A renormalized lower bound for a spin-½ chain with XX, XZ and ZZ terms

Each site n ∈ ℤ has a spin ½, with Pauli matrices Xₙ, Yₙ, Zₙ, and

H = Σₙ [−XₙXₙ₊₁ − 0.5 (XₙZₙ₊₁ + ZₙZₙ₊₁)].

Bound the ground-state energy per site, e, by consistent marginals that a matrix-product tensor compresses.

Bounds are rounded outwards (lower ones down, upper ones up). Gaps come from the printed numbers.

Take the matrix-product state with A(↑) = [[20, −4], [−4, 2]] and A(↓) = [[13, 6], [6, 1]]. On the entries 11, 12, 22 of a symmetric M, its transfer map M → ΣAMAᵀ is [[569, −4, 52], [−2, 105, −2], [52, −4, 5]], with leading eigenvalue 573.77. Contracting with the fixed point [[0.916, −0.004], [−0.004, 0.084]] (shown rounded) on both sides gives ⟨XₙXₙ₊₁⟩ = 0.8342, ⟨XₙZₙ₊₁⟩ = 0.2946 and ⟨ZₙZₙ₊₁⟩ = 0.3143, so e ≤ −1.1386. Bond dimension χ = 16 gives e ≤ −1.139455. The best product state found has −1.103553, which puts the correlation energy at about 0.035902. Gaps to −1.139455, in brackets below, are fractions of that.

Minimizing the energy over density matrices of a window whose left and right marginals agree gives e ≥ −1.582 on 2 sites (12×), −1.173 on 3 (93%), −1.173 on 4 (93%), −1.1455 on 5 (17%), −1.1455 on 6 (17%) and −1.1409 on 7 (4.0%), the last in 2 s.

Beyond six sites, keep only ω = (1⊗W⊗1)ρ(1⊗W⊗1)ᵀ, of side 4χ², where W sends the inner spins to the product of their matrices: ↑↑ → [[416, −88], [−88, 20]], ↑↓ → [[236, 116], [−40, −22]], ↓↑ → [[236, −40], [116, −22]], ↓↓ → [[205, 84], [84, 37]], and so on. If R and L multiply in one more spin's matrix on the right and on the left, the next length's ω′ ⪰ 0 has tr_right ω′ = (1⊗R)ω(1⊗R)ᵀ and tr_left ω′ = (L⊗1)ω(L⊗1)ᵀ. The true state meets all these conditions whatever the tensor, so each entry below is a lower bound on e. A column ends when it stalls, closes the gap or grows costly.

sites | side of ρ | the tensor above | a χ = 3 tensor with energy −1.139448 | a χ = 4 tensor with energy −1.139453
8 | 256 | −1.1410 (4.3%), 0.3 s | −1.1409 (4.0%), 0.9 s | −1.1409 (4.0%), 4 s
12 | 4096 | −1.1408 (3.7%), 0.6 s | −1.13958 (0.35%), 2 s | −1.139552 (0.27%), 19 s
16 | 65536 | −1.1408 (3.7%), 0.8 s | −1.139544 (0.25%), 4 s | −1.139493 (0.11%), 29 s
24 | 2²⁴ | not run | −1.139544 (0.25%), 7 s | −1.139493 (0.11%), 62 s

Compression leaves a gap of 0.000038 at best in this table, 38 times smaller than the 0.001445 of seven full sites. A random χ = 2 tensor gives −1.14040 (2.6%) on 12 sites, which beats the tensor above there. Altogether −1.139493 ≤ e ≤ −1.139455. The lower bound comes from the table's entry for 24 sites and χ = 4, and the upper from the state with χ = 16, by separate certificates that are not printed.

uncertified mean | optimum on 24 sites, χ = 4 | a trial state of large χ
XₙXₙ₊₁ | 0.8520 | 0.8521
XₙZₙ₊₁ | 0.2771 | 0.2773
ZₙZₙ₊₁ | 0.2980 | 0.2975